The 5dπ level of NH⁷⁺ at R = 5 bohr

An electron in ℝ³ has H = −½Δ − 7/r_A − 1/r_B in atomic units, with A and B fixed 5 apart. In ξ = (r_A+r_B)/5 and η = (r_B−r_A)/5, 5dπ has axial angular momentum m = 1, 2 nodes in ξ and one node in η. We enclose the 5dπ eigenvalue E.

Bounds are rounded outwards (lower ones down, upper ones up). Gaps and percentages come from the printed numbers, unless stated otherwise.

At R = 0 the level is the 5d state of charge 8, at −32/25. 4pπ and 5dπ never cross, so at large R they end at −49/32 (n = 4 on A) and −49/50 (n = 5 on A), 5dπ with parabolic numbers n₁ = 2, n₂ = 1.

With E = −(2/25)p², 2r_Ar_B(H−E) splits into
X = −∂(ξ²−1)∂ + 1/(ξ²−1) + p²(ξ²−1) − 40ξ on ξ > 1 and Y = −∂(1−η²)∂ + 1/(1−η²) + p²(1−η²) − 30η on |η| < 1.
Let α be X's third eigenvalue, and β Y's second. Both grow with p, and they cancel at the p of 5dπ. So any p and λ with α ≥ λ ≥ −β prove E ≥ −(2/25)p², and the reverse inequalities prove the reverse.

For a lower bound take p = 3.8 and λ = −7, and put ν = 40/2p = 100/19 and x = 7.6(ξ−1). Expand in Laguerre functions, f = √x e^(−x/2) Σ cₖLₖ⁽¹⁾(x), whose squared norms go as the binomials C(k+1,1). X is the diagonal 15.2(k+1) − ν(ν−1) − 40, plus D†D with D = x d/dx + x/2 − 81/19, minus 3.8/(x+15.2). D†D is a sum of squares that link neighbouring k. The last term is −1/4 plus more squares, since f²x/(x+15.2) is the minimum of (f−d)² + xd²/15.2 over a second series d with coefficients dₖ. Dropping the squares that reach k ≥ 4 can only lower X + 7. It leaves a diagonal tail ≥ 20.3 and this form, exact in the proof and rounded here:
−40.49c₀² − 50.58c₁² − 30.26c₂² + 20.45c₃² + (3.763c₀ + 2c₁)² + 2(2.763c₁ + 3c₂)² + 3(1.763c₂ + 4c₃)² + 0.25(c₀ − d₀)² + 0.5(c₁ − d₁)² + 0.75(c₂ − d₂)² + (c₃ − d₃)² + 0.03289(d₀ − d₁)² + 0.09868(d₁ − d₂)² + 0.1974(d₂ − d₃)².
Gaussian elimination, here and below on the exact form, gives the pivots 0.283 (d₀), −26.3 (c₀), 0.628 (d₁), −29.1 (c₁), 1.03 (d₂), 6.66 (c₂), 1.16 (d₃), 1.97 (c₃). Each negative one counts an eigenvalue under λ, and with 2 negative pivots, α ≥ −7.

On series Σ (2l+1)uₗPₗ⁽¹⁾(η) of associated Legendre functions, Y − 7 has the form Σ C(l+1,2)[(2l+1)(l²+l−37)uₗ² + 30(l+2)(uₗ−uₗ₊₁)² + 14.44(l+2)(l+3)(uₗ−uₗ₊₂)²/(2l+3)]. Dropping the squares that reach l ≥ 8 leaves a tail ≥ 35 and this symmetric 7×7 band matrix:
l | diagonal | to l+1 | to l+2 | pivot
1 | 19.66 | −90 | −34.66 | 19.7
2 | 108.8 | −360 | −123.8 | −303
3 | 533.5 | −900 | −288.8 | 1359
4 | 1845 | −1800 | −551.3 | 1547
5 | 5017 | −3150 | −933.0 | 2507
6 | 10106 | −5040 | – | 4017
7 | 13953 | – | – | 3184
With one negative pivot, β ≥ 7 and E ≥ −(2/25)(3.8)² ≥ −1.156.

For an upper bound keep every square, but set the coefficients with k ≥ 4 or l ≥ 8 to zero, which can only raise α and β. At p = 3.74, λ = −8 and ν = 1000/187, X + 8 gives
−40.54c₀² − 51.16c₁² − 31.86c₂² + 17.36c₃² + (3.848c₀ + 2c₁)² + 2(2.848c₁ + 3c₂)² + 3(1.848c₂ + 4c₃)² + 4(0.8476c₃)² + 0.25(c₀ − d₀)² + 0.5(c₁ − d₁)² + 0.75(c₂ − d₂)² + (c₃ − d₃)² + 0.03342(d₀ − d₁)² + 0.1003(d₁ − d₂)² + 0.2005(d₂ − d₃)² + 0.3342d₃²,
with pivots 0.283 (d₀), −25.7 (c₀), 0.630 (d₁), −28.5 (c₁), 1.04 (d₂), 6.74 (c₂), 1.49 (d₃), −3.83 (c₃), so α < −8. Y − 8 gives Σ C(l+1,2)[(2l+1)(l²+l−38)uₗ² + 30(l+2)(uₗ−uₗ₊₁)² + 13.9876(l+2)(l+3)(uₗ−uₗ₊₂)²/(2l+3)]:
l | diagonal | to l+1 | to l+2 | pivot
1 | 15.57 | −90 | −33.57 | 15.6
2 | 89.89 | −360 | −119.9 | −430
3 | 481.3 | −900 | −279.8 | 1122
4 | 1734 | −1800 | −534.1 | 1272
5 | 4814 | −3150 | −903.8 | 1643
6 | 11226 | −5040 | – | 1344
7 | 23137 | – | – | −16255
With 2 negative pivots, β < 8 and E < −1.119.

Keeping N Laguerre and L Legendre terms, and tuning p, gives these bounds on E. The spreads are the distances between the two bounds on α, and on β, at the true p.
N | L | α spread | β spread | lower | upper | gap/(−E) | time
0 | 0 | – | – | −2.89 | none | – | 6 ms
4 | 3 | 0.07 | 29 | −1.79 | −0.89 | 80% | 9 ms
4 | 5 | 0.07 | 7 | −1.28 | −1.08 | 18% | 10 ms
4 | 7 | 0.07 | 0.7 | −1.146 | −1.125 | 1.9% | 10 ms
4 | 9 | 0.07 | 0.009 | −1.1290 | −1.1270 | 0.18% | 10 ms
5 | 11 | 3×10⁻⁵ | 4×10⁻⁵ | −1.1279313 | −1.1279296 | 0.00015% | 9 ms
6 | 13 | 3×10⁻⁷ | 7×10⁻⁸ | −1.1279300262 | −1.1279300183 | 7.0×10⁻⁷% | 10 ms
The first row, with no squares, solves 12p + 20/p − 400/p² = 64.25. With long cuts but one whole group of squares omitted, the bound is −1.91 without 30(1−η) (69% too low), −1.43 without p²(1−η²) (27% too low), −1.36 without D†D (21% too low) and −1.1295 without the differences of the dₖ (0.14% too low).

Uncertified, the eigenfunctions of X and Y for 5dπ have ⟨ξ⟩ = 1.793, ⟨ξ²⟩ = 3.676, ⟨η⟩ = 0.557 and ⟨η²⟩ = 0.393. So ⟨1/r_A⟩ = (2/5)(1.793 + 0.557)/(3.676 − 0.393) = 0.286, ⟨1/r_B⟩ = (2/5)(1.793 − 0.557)/(3.676 − 0.393) = 0.151. Their unrounded values give ⟨−½Δ⟩ = 1.03 and, by the virial theorem, dE/dR = 0.020.

Changing the number of η nodes from 1, cuts that reach a gap of 0.01% before rounding give:
level | ξ, η nodes | p | N | L | E
4pπ | 2, 0 | 4.6 | 4 | 9 | [−1.6767, −1.6766]
5dπ | 2, 1 | 3.8 | 5 | 10 | [−1.1280, −1.1279]
6fπ | 2, 2 | 3.2 | 6 | 10 | [−0.83320, −0.83315]
7gπ | 2, 3 | 2.9 | 6 | 11 | [−0.65555, −0.65553]
8hπ | 2, 4 | 2.6 | 7 | 11 | [−0.52297, −0.52295]